Delsarte–Yudin and Cohn–Woo three-point bounds for 26 particles on the sphere S⁴ with the exponential repulsion exp(−4r)

N = 26 classical particles lie on the unit sphere in ℝ⁵, and r is the chord between two. The energy E sums exp(−4r) over all 325 pairs, and E₀ is its minimum.

Bounds are rounded outwards (lower ones down, upper ones up). The percentages that pairs and triples leave or close come from the printed bounds, and shares of the slack are rounded so that they add up.

Write exp(−4r) as f(t), with t = x·y = 1 − r²/2. The zonal polynomials of S⁴ are P₁ = t, P₂ = (5t² − 1)/4, P₃ = (7t³ − 3t)/4, P₄ = (21t⁴ − 14t² + 1)/8, P₅ = (33t⁵ − 30t³ + 5t)/8, … By the addition theorem, each structure factor S_k = 1 + (1/13) Σ_pairs P_k(t) is a sum of squares. For h = Σ c_k P_k,
E = 338 c₀ − 13 h(1) + Σ_pairs (f − h) + 13 Σ_(k≥1) c_k S_k,
so E₀ ≥ 338 c₀ − 13 h(1) if h ≤ f and c₁, c₂, … ≥ 0.

Where should h touch f? The uniform moments are ⟨t^j⟩ = 0, 1/5, 0, 3/35, 0, … If S₁ to S_m vanished, a particle's 25 partners would have Σ t^j = 26⟨t^j⟩ − 1 = −1, 21/5, −1, 43/35, −1, … up to j = m. Rule m, the Gauss or Radau quadrature for these sums, puts w partners at each root t of a polynomial. As f's derivatives are nonnegative, its Hermite interpolant there is an h ≤ f. Each has c_k ≥ 0, and proves E₀ ≥ 13 Σ w f. The last column is the rule's own 1 + Σ w P_(m+1)(t), which no real configuration can make negative. All entries are calculated from the unrounded t and w.
m | polynomial | t (w) | f(t) | lower bound | S_(m+1)
1 | 25t + 1 | −1/25 (25) | 0.003123 | 1.015 | −5.2
2 | (t + 1)(15t − 2) | −1 (3.82), 2/15 (21.18) | 0.0003355, 0.005163 | 1.438 | −4.9
3 | 25t² + 5t − 4 | −0.512 (10.68), 0.312 (14.32) | 0.0009524, 0.009177 | 1.8404 | −0.94
4 | (t + 1)(14t² + t − 2) | −1 (0.71), −0.415 (11.39), 0.344 (12.9) | 0.0003355, 0.001195, 0.01024 | 1.8969 | 0.88
At m = 5, 21t³ + 35t² + t − 5 has a root outside (−1, 1). Rule 4 has S₆ = 3.7, S₇ = −0.26, S₈ = 0.50, S₉ = 0.55, S₁₀ = 2.0. Imposing S_k ≥ 0 up to k = 18 gives 1.8980.

For an explicit h of degree 4, round the nodes to −1, −0.4, −0.4, 0.35, 0.35 (doubled where h is tangent). Calculated unrounded and shown to 6 decimals, f's divided differences are
order 0: 0.000335, 0.001239, 0.001239, 0.010455, 0.010455
order 1: 0.001506, 0.002962, 0.012287, 0.036678
order 2: 0.002427, 0.012433, 0.03252
order 3: 0.007412, 0.026783
order 4: 0.014348
h = 0.000335 + 0.001506(t + 1) + 0.002427(t + 1)(t + 0.4) + 0.007412(t + 1)(t + 0.4)² + 0.014348(t + 1)(t + 0.4)²(t − 0.35)
= 0.003195 + 0.009494t + 0.020504t² + 0.028217t³ + 0.014348t⁴
= 0.008526 + 0.021587 P₁ + 0.024056 P₂ + 0.016124 P₃ + 0.005466 P₄.
Here f − h = (t + 1)(t + 0.4)²(t − 0.35)² f⁽⁵⁾(ξ)/120 ≥ 0, h(1) = 0.075759 and E₀ ≥ 1.896.

Could real particles follow rule 4? Call its shells A, B, C. The polynomials ℓ_a = Σ ℓ_ak P_k that are 1 on shell a and 0 on the others are 0.0727 + 0.0909 P₁ + 1.0182 P₂, 0.3242 − 1.4779 P₁ − 1.8022 P₂, 0.603 + 1.387 P₁ + 0.784 P₂. Sums of their products would be uniform averages, so a pair in shell c, at t, would carry 26 Σ ℓ_ak ℓ_bk P_k(t)/n_k − ℓ_a(1)δ_bc − ℓ_b(1)δ_ac triangles with the other sides a and b, where n_k = 1, 5, 14 counts harmonics. The table uses the unrounded t and ℓ, and takes each triangle on one of its sides.
ab on c | Gram determinant | count
AA on A | −4 | −0.344
AB on A | −2.003 | 0.86
AC on A | −0.43 | −0.807
BB on A | −0.69 | −2.593
BC on A | −0.005 | 13.119
CC on A | −0.473 | 0.593
BB on B | 0.339 | 3.72
BC on B | 0.655 | 6.827
CC on B | 0.493 | 5.261
CC on C | 0.726 | 7.231
The count is negative for AA on A, AC on A and BB on A. The count is positive, although a negative determinant forbids the triangle, for AB on A, BC on A and CC on A.

For three distinct particles x, y, z let u = x·y, v = x·z, p = y·z − uv and q = (1 − u²)(1 − v²). The zonal polynomials of the azimuths about x become Q₀ = 1, Q₁ = p, Q₂ = (4p² − q)/3, Q₃ = 2p³ − pq, Q₄ = (16p⁴ − 12p²q + q²)/5, Q₅ = (16p⁵ − 16p³q + 3pq²)/3, … Averaged over triples, M_k[i, j] = 24⟨u^i v^j Q_k⟩ + ⟨u^(i+j) (1 − u²)^k⟩ is positive semidefinite, by the same addition theorem, and the Gram determinant requires q ≥ p². A semidefinite program adds this up to total degree D, and interval arithmetic verifies its bound.
D | moments | nearest shells t (w) with w > 0.06, uncertified | lower bound | seconds
8 | 40 | −1 (0.3), −0.88 (0.7), −0.4 (11.2), 0.34 (11.2), 0.39 (1.6) | 1.9029 | 0.2
10 | 66 | …, −0.82 (0.7), −0.43 (8.4), −0.27 (2.9), 0.35 (12.5), 0.56 (0.1) | 1.9089 | 0.6
12 | 101 | …, −0.7 (1.2), −0.43 (6.6), −0.29 (4), 0.16 (0.7), 0.36 (11.9) | 1.9113 | 2.5
14 | 146 | …, −0.65 (1.5), −0.39 (9.2), −0.2 (1), 0.2 (1.4), 0.36 (11.3) | 1.9128 | 8.1
16 | 203 | …, −0.44 (4.7), −0.31 (5.1), 0.03 (1.1), 0.35 (8.8), 0.39 (3.1) | 1.9152 | 38

The best of 1000 numerical descents has, numerically, 5 kinds of site (8 + 8 + 6 + 2 + 2), with t from −1 to 0.482. Its verified energy gives 1.9152 ≤ E₀ ≤ 1.9268. Pairs alone leave 1.5% of the upper bound. Triples close 17.0% of that at D = 8, 37.8% at D = 10, 46.2% at D = 12, 51.4% at D = 14 and 59.7% at D = 16, leaving 0.60%.

At D = 10 the gain over pairs (uncertified) falls to 84% without M₀, 18% without M₁, 47% without M₂ and 25% without M₃. It stays above 95% without any one of q ≥ p², M₄ and M₅. At D = 16, S₁ to S₈ are 0, 0.0016, 0, 0.072, 1.1, 3.0, 0.35, 0.58 in the relaxed optimum (where 0 means under 10⁻⁴) and 1.0×10⁻⁶, 0.0086, 0.0014, 0.087, 1.2, 2.8, 0.38, 0.66 in the trial. On the trial, the certificate's slack comes from penalized triangles (42%), M₂ (14%), M₁ (13%), M₄ (10%), M₇ (9%), M₃ (7%) and smaller terms (5%). No pair's slack can exceed the gap, so interval bounds on it show that a ground state has every r ≥ 0.35.